A spin glass with unequal bonds on the triangular lattice, repeating every 12 sites

The infinite triangular lattice consists of the integer points (x, y), with metric R² = x² + xy + y². Spins σ = ±1 have H = −Σ J σσ′, with bonds on the pairs at R² = 1. The couplings have periods (4,0) and (0,3). Counting x from 0 along each row, the rows y = 0 to 2 of a cell are abcd, efgh, ijkl. Two letters name a bond, which may cross into the next cell. Unless listed, J = 1.

Sample 1: J = −1 on ai, aj, bf, bk, ij, il; J = −2 on bj, ef, fg, gj; J = 2 on ah, bc, ck, di, gh, jk; J = −3 on dl, hl; J = 3 on ad, be, cg, cl, ei.
Sample 2: J = −1 on ad, ah, bj, hk, il; J = −2 on ae, cl, dh; J = 2 on ai, dl, eh; J = −3 on be, gk; J = 3 on cf, cg, dg, di, ei, hl.
Sample 3: J = −1 on cf, di, fi; J = −2 on bc, bf, hl; J = 2 on ai, cg, dg, ef, eh, ei, el, hk; J = 3 on ah, be, bj, ck, cl, dh.
Sample 4: J = −1 on ab, bf, dg, ei, fg, kl; J = −2 on ad, bc, di, dl; J = 2 on ah, fi, ij; J = −3 on ck, gh; J = 3 on be, cg, cl, ef, gj, gk, hk, il, jk.

Bound each sample's ground-state energy per cell, E₀, over all configurations of the infinite lattice.

Per cell, E = −S + 2W, where S is the sum of the strengths |J|, and W is that sum over the broken (positive) terms. A loop with a negative product of J is frustrated: it must break a bond. If such loops are weighted so that those through each term add to at most its strength, their total weight is at most W. Those tried here repeat no letter, and loops must close in the infinite lattice.

Sample 1 has S = 60. Its shortest candidates have 3 terms (adi, aij, bcf, bck, cdl, cfg, efi, ehl, eil, fij, gjk, hkl), and the best weights give W ≥ 8. Breaking ai, bk, cd, cf, el, fi, gk, hk in every cell would pay for these, but gives bckj no break. Allowing up to 4, 5 terms (32, 62 candidates) gives 10, 11.
The certificate puts weight 1 on adi, bck, cfg, cdl, ehl, fij, gjk, hkl, bckj, cgdl, cghdl. So E₀ ≥ −60 + 2·11 = −38.
Setting σ = +1 only on f, j, k, l breaks ai, cf, ck, cl, el, fi, gk, hk, so W = 11 and E₀ = −38. The shortest loops proved 73% of W. A ground state can break terms with spare strength only at zero density, and here these are ab, ad, ae, ah, aj, be, bf, bj, di, ef, ei, fg, gh, gj, hl, il.

Sample 2 has S = 58. Its shortest candidates have 3 terms (abj, adh, adi, bef, bjk, cdl, ckl, dgh, dil, eil, gjk, hkl), and the best weights give W ≥ 8. Breaking ad, bf, bj, cd, gh, gj, il, kl in every cell would pay for these, but gives bcfe no break. Allowing up to 4, 5 terms (30, 64 candidates) gives 10, 11.
The certificate puts weight 1 on abj, adh, cdl, dgh, eil, gjk, hkl, cgdl, beijf, befck, bcfie. So E₀ ≥ −58 + 2·11 = −36.
Setting σ = −1 only on a, b, c, d, f, g, and reversing all spins with each step of (0,3), breaks ad, bj, cl, ef, fi, fj, gh, gj, hk, il, so W = 11 and E₀ = −36. The shortest loops proved 73% of W. Strength is spare on ae, ai, cf, cg, dg, di, eh, fg, gk, hl.

Sample 3 has S = 59. Its shortest candidates have 3 terms (adi, bcf, bck, bef, cfg, dil, efi, ehl, fij, hkl), and the best weights give W ≥ 8. Breaking bf, bk, cf, di, fi, hl in every cell would pay for these, but gives bckj no break. Allowing up to 4 terms (26 candidates) gives 9.
The certificate puts weight 2 on bef, ehl; 1 on adi, bck, cfg, fij, bckj. So E₀ ≥ −59 + 2·9 = −41.
Setting σ = +1 on the whole cell breaks bc, bf, cf, di, fi, hl, so W = 9 and E₀ = −41. The shortest loops proved 89% of W. Strength is spare on ab, ae, ah, ai, aj, be, bj, cd, cg, ck, cl, dg, dh, dl, ei, gh, gj, gk, hk, il, kl.

Sample 4 has S = 65. Its shortest candidates have 3 terms (abe, abj, adh, bef, cdg, cdl, cfg, efi, eil, fgj, ghk, hkl), and the best weights give W ≥ 9. Breaking ab, bf, cd, dh, ei, fg, hk in every cell would pay for these, but gives adgh no break. Allowing up to 4, 5, 6 terms (32, 66, 156 candidates) gives 11, 11, 12.
The certificate puts weight 2 on ghk; 1 on abj, adh, bef, cdl, eil, hkl, adgh, bcfe, fgji, bcgjfe. So E₀ ≥ −65 + 2·12 = −41.
Setting σ = +1 only on a, b, d, e, l, and reversing all spins with each step of (4,0) or (0,3), breaks ab, cd, dh, ef, el, fg, gh, hl, so W = 12 and E₀ = −41. The shortest loops proved 75% of W. Strength is spare on ae, ai, bk, cg, ck, cl, di, dl, eh, fi, gj, gk, ij, il, jk.

All this took 0.3 s, with the cell's loops already listed.